Two-sided bounds for a Dirac particle in the Gaussian well

In the continuum in three dimensions (ħ = c = 1, unit mass), the radial Dirac equations are G′ + κG/r = (1 + E − V)F and F′ − κF/r = (1 − E + V)G, with V = −0.8e^(−0.1r²). Bound the lowest level above −1 for κ = −1 (1s1/2), κ = −2 (2p3/2) and κ = 1 (2p1/2). Errors are relative to the binding energy 1 − E.

Bounds are rounded outwards (lower ones down, upper ones up). Errors come from the printed numbers.

Eliminating F shows that Q = ∫[(G′ + κG/r)²/(1 + E − V) + (1 − E + V)G²] dr vanishes on an eigenfunction. Its denominator is positive for E > −1, as V ≤ 0. Completing the square with any guess y(r) for −F/G gives Q ≥ ∫(1 + y²)(L − E)G² dr, where L = V + (1 − y² + y′ − 2κy/r)/(1 + y²). So E ≥ inf L. Since Q falls as E rises, any G with Q < 0 at a trial energy under 1 puts a level below it (Talman's minimax). Averages are taken in G². From a simple start, and with coefficients from convex optimization, each step adds the term that does best and can be rounded and proved in interval arithmetic, with near ties going to the shorter formula. A few of the others, picked by rank, are compared with it, using unrounded and uncertified optima. The tables give L at a few radii, the lower bound's error, and the time to round and prove it. Errors are measured from the middle of a validated node count's interval.

Take κ = −1 (1s1/2).
1. With y = 0.3, L = V + (0.91 + 0.6/r)/1.09 ≥ 0.559, tightest at r ≈ 1.7.
2. Adding r/(25 + r²) removes 86% of the error. That gain would be 85% as large with r e^(−0.2r) and 17% with r/(10 + r). The constant drops out. With y = 4.3r/(25 + r²), y′ + 2y/r = 4.3(75 + r²)/(25 + r²)² and L ≥ 0.673, tightest at r ≈ 2.0.
3. Adding r/(4 + r²) removes 57% of the error. That gain would be 99% as large with r/√(4 + r²) and under 1% with a constant. With y = 5r/(25 + r²) − 0.155r/(4 + r²), y′ + 2y/r = 5(75 + r²)/(25 + r²)² − 0.155(12 + r²)/(4 + r²)² and L ≥ 0.6837, tightest at r ≈ 0 and 2.5.
4. Adding r e^(−0.2r) removes 70% of the error. That gain would be 92% as large with r/(2 + r) and 52% with 1/(5 + r). With y = −0.7r/(25 + r²) − 0.54r/(4 + r²) + 0.3657r e^(−0.2r), y′ + 2y/r = −0.7(75 + r²)/(25 + r²)² − 0.54(12 + r²)/(4 + r²)² + 0.07314(15 − r)e^(−0.2r) and L ≥ 0.6893, tightest at r ≈ 1.1 and 2.6.
A node count gives 0.691679 < E < 0.691680.
step | L(0.4) | L(1.1) | L(2) | L(3.2) | L(5) | error | time
1 | 1.424 | 0.626 | 0.574 | 0.720 | 0.879 | 43% | 10 ms
2 | 0.712 | 0.690 | 0.673 | 0.704 | 0.767 | 6.1% | 50 ms
3 | 0.6871 | 0.6950 | 0.6864 | 0.6912 | 0.7262 | 2.6% | 70 ms
4 | 0.7229 | 0.6894 | 0.6905 | 0.6910 | 0.6946 | 0.77% | 0.2 s
G = r e^(−0.66r) has ⟨V⟩ ≈ −0.48985 and ⟨0.66²/(1.711 − V)⟩ ≈ 0.19997, whose sum is below −0.289, so E ≤ 0.711 (6.3%). G = r e^(−1.2√(r² + 9)) has ⟨V⟩ ≈ −0.5207531 and ⟨(1.2r/√(9 + r²))²/(1.69202 − V)⟩ ≈ 0.2127713, whose sum is below −0.30798, so E ≤ 0.69202 (0.11%). The Schrödinger equation gives about 0.70040, rest mass included, which these bounds exclude even without the node count.

Take κ = −2 (2p3/2).
1. With y = 0.3, L = V + (0.91 + 1.2/r)/1.09 ≥ 0.8348, tightest at r ≈ 2.3 and ∞.
2. Adding r/(25 + r²) removes 88% of the error. That gain would be 91% as large with r e^(−0.2r). The constant drops out. With y = 3.9r/(25 + r²), y′ + 4y/r = 3.9(125 + 3r²)/(25 + r²)² and L ≥ 0.9172, tightest at r ≈ 2.5 and 8.9.
3. Adding r/√(4 + r²) removes 45% of the error. That gain would be 61% as large with r/(2 + r). With y = 4.8r/(25 + r²) − 0.095r/√(4 + r²), y′ + 4y/r = 4.8(125 + 3r²)/(25 + r²)² − 0.38(5 + r²)/(4 + r²)^(3/2) and L ≥ 0.9223, tightest at r ≈ 0, 2.4 and 8.0.
A node count gives 0.928494 < E < 0.928495.
step | L(1) | L(2) | L(3.1) | L(4.7) | L(8) | error | time
1 | 1.2119 | 0.8491 | 0.8840 | 0.9813 | 0.9711 | 131% | 20 ms
2 | 0.9543 | 0.9213 | 0.9229 | 0.9411 | 0.9188 | 16% | 50 ms
3 | 0.9275 | 0.9233 | 0.9262 | 0.9381 | 0.9225 | 8.7% | 0.1 s
G = r² e^(−0.73r) has ⟨V⟩ ≈ −0.306927 and ⟨0.73²/(1.933 − V)⟩ ≈ 0.239914, whose sum is below −0.067, so E ≤ 0.933 (6.3%). G = r² e^(−0.85√(r² + 2.25)) has ⟨V⟩ ≈ −0.3229956 and ⟨(0.85r/√(2.25 + r²))²/(1.92932 − V)⟩ ≈ 0.2523108, whose sum is below −0.07068, so E ≤ 0.92932 (1.2%).

Take κ = 1 (2p1/2).
1. With y = −1.14/r + 0.3, y′ − 2y/r = 3.42/r² − 0.6/r and L ≥ 0.824, tightest at r ≈ 2.5.
2. Adding r/(25 + r²) removes 92% of the error. That gain would be 99% as large with r e^(−0.2r). With y = −1/r − 0.166 + 4.81r/(25 + r²), y′ − 2y/r = 3/r² + 0.332/r − 4.81(25 + 3r²)/(25 + r²)² and L ≥ 0.8897, tightest at r ≈ 1.2 and 3.1.
3. Adding r e^(−2r) removes 61% of the error. That gain would be 92% as large with r/(4 + r²). With y = −1.103/r − 0.12 + 4.66r/(25 + r²) + 0.41r e^(−2r), y′ − 2y/r = 3.309/r² + 0.24/r − 4.66(25 + 3r²)/(25 + r²)² − 0.41(1 + 2r)e^(−2r) and L ≥ 0.8932, tightest at r ≈ 0.17, 1.5 and 3.4.
A node count gives 0.895447 < E < 0.895448.
step | L(0.7) | L(1.7) | L(2.8) | L(4.3) | L(7) | error | time
1 | 1.176 | 0.889 | 0.831 | 0.917 | 0.941 | 68% | 0.1 s
2 | 0.9146 | 0.8956 | 0.8907 | 0.8969 | 0.9107 | 5.5% | 0.1 s
3 | 0.9114 | 0.8940 | 0.8943 | 0.8954 | 0.8987 | 2.1% | 0.2 s
G = r² e^(−0.76r) has ⟨V⟩ ≈ −0.324383 and ⟨(3/r − 0.76)²/(1.9017 − V)⟩ ≈ 0.226082, whose sum is below −0.0983, so E ≤ 0.9017 (6.0%). G = r² e^(−0.973√(r² + 4)) has ⟨V⟩ ≈ −0.3473535 and ⟨(3/r − 0.973r/√(4 + r²))²/(1.89604 − V)⟩ ≈ 0.2433854, whose sum is below −0.10396, so E ≤ 0.89604 (0.57%).

Without the node counts, the best bounds above put E(−2) − E(−1) between 0.2302 and 0.2401, and E(1) − E(−2) between −0.0362 and −0.0262, which fixes the sign of this spin–orbit splitting.